Spin-polarized electrons in the n = 2 Landau level at ν = 1/3 with Coulomb repulsion: bounds in the thermodynamic limit

Spin-polarized electrons are restricted to the n = 2 Landau level of the infinite plane, at filling ν = 1/3. In units of the magnetic length ℓ and e²/ℓ, the potential's Fourier transform is 2πf(q)/q with f = 1, the level's form factor is F(q) exp(−q²/4) with F = 1 − q² + (1/8) q⁴, and a uniform background cancels the q = 0 term. Bound e, the least energy per particle of a translation-invariant state.

Bounds are rounded outwards (lower ones down, upper ones up). Gaps come from the printed numbers.

A full level has the exchange energy −X, with X = ½∫ f F² exp(−q²/2) dq ≈ 0.40146 (rounded up), and uniform Hartree–Fock has e₀ = −νX ≈ −0.1338. Fourier components b_G of the local filling add Σ b_G² U(G)/(2ν), where U is the direct minus the exchange potential. These periodic states (the crystals are triangular), averaged over translations, bound e from above. Each shows its first shells with |b_G| > 0.002, with U at the unrounded G, and r collects the other shells and the rounding.
Stripes of wave number 1, G ≈ 1.00, 2.00, 4.00: e₀ + (3/2)·[2·0.276²·(−0.472) + 2·0.138²·(−0.361) + 2·0.069²·(−0.305) + r] ≤ −0.270, with r ≈ −0.00225.
Electron crystal, G ≈ 1.56, 2.69, 3.11: e₀ + (3/2)·[6·0.182²·(−0.368) + 6·0.055²·(−0.358) + 6·0.029²·(−0.338) + r] ≤ −0.255, with r ≈ −0.0001.
Two-electron bubbles, G ≈ 1.10, 1.90, 2.20: e₀ + (3/2)·[6·0.172²·(−0.467) + 6·0.013²·(−0.357) + 6·0.021²·(−0.368) + r] ≤ −0.2807, with r ≈ −0.01376.
Three-electron bubbles, G ≈ 0.90, 1.56, 1.80: e₀ + (3/2)·[6·0.170²·(−0.447) + 6·0.006²·(−0.368) + 6·0.027²·(−0.355) + r] ≤ −0.274, with r ≈ −0.0147.

The pair projector on relative angular momentum m has the Fourier transform 4π L_m(q²) exp(−q²/2), with Laguerre's L_m. A positive-definite interaction costs at least its Hartree energy less its self-energy, which for that projector is ν − (−1)^m per particle. Pairs with even m don't occur, so their energies can be changed freely, and the others can be lowered. So add any pair energies w_m with w_m ≤ 0 for odd m and P(q) = f F² + 2q Σ w_m L_m(q²) ≥ 0 for q ≥ 0. Then e ≥ −X − (2/3) Σ_even w_m + (4/3) Σ_odd w_m.
With w₀, …, w₆ = −0.074, 0, −0.043, −0.013, −0.061, −0.01, 0, Σ w_m L_m(x) = −0.201 + 0.419 x − 0.548 x²/2! + 0.357 x³/3! − 0.111 x⁴/4! + 0.01 x⁵/5!, at x = q². An exact root count shows P ≥ 0, with local minima of 0.0019 at q ≈ 1.09, 0.027 at q ≈ 2.49 and 0.31 at q ≈ 3.70. So e ≥ −0.40146 + (−2/3)·(−0.178) + (4/3)·(−0.023) ≥ −0.3135.
With w₀, …, w₈ = −0.087, 0, −0.0477, −0.0191, −0.0675, −0.014, −0.0026, 0, 0.0004, Σ w_m L_m(x) = −0.2375 + 0.5051 x − 0.6778 x²/2! + 0.4587 x³/3! − 0.1485 x⁴/4! + 0.0072 x⁵/5! + 0.0086 x⁶/6! − 0.0032 x⁷/7! + 0.0004 x⁸/8!, at x = q². An exact root count shows P ≥ 0, with local minima of 0.00024 at q ≈ 1.11, 0.0011 at q ≈ 2.39 and 0.049 at q ≈ 3.44. So e ≥ −0.40146 + (−2/3)·(−0.2044) + (4/3)·(−0.0331) ≥ −0.3094.

The table gives the best such bound, with w_m to six places, as more m are used, so its rows are separate certificates that can beat the more coarsely rounded working above. It also describes the dual optimum (uncertified): the rings where P = 0, which carry all its structure factor, and its pairs per particle in each channel, which would be 2/3 without correlations.
m ≤ | e ≥ | gap | first rings, q | pairs, m = 1, 3, … | time
0 | −0.4015 | 82% | – | – | 40 ms
2 | −0.4015 | 82% | – | – | 0.2 s
4 | −0.4015 | 82% | – | – | 0.2 s
6 | −0.3122 | 21% | 1.09, 2.48, 3.78 | 0.67, 0, 0 | 0.3 s
8 | −0.3090 | 19% | 1.11, 2.39, 3.47 | 0.62, 0, 0, 0.69 | 0.3 s
12 | −0.3090 | 19% | 1.11, 2.39, 3.46 | 0.62, 0, 0, 0.73 | 0.4 s
20 | −0.3088 | 19% | 1.11, 2.38, 3.37 | 0.62, 0, 0, 0.82 | 0.3 s
32 | −0.3087 | 19% | 1.11, 2.36, 3.14 | 0.62, 0, 0, 0.89 | 1 s
So −0.3087 ≤ e ≤ −0.2807, with the lower bound from the row m ≤ 32, whose own certificate isn't printed. Gaps are shares of e₀ − (−0.2807) = 0.1469, and include the trial state's error.

Other fillings, with m ≤ 20:
ν | e ≥ | e ≤ | best state tried
1/6 | −0.2639 | −0.2460 | electron crystal
1/4 | −0.2881 | −0.2639 | two-electron bubbles
2/5 | −0.3241 | −0.2914 | three-electron bubbles
1/2 | −0.3392 | −0.3070 | stripes of wave number 1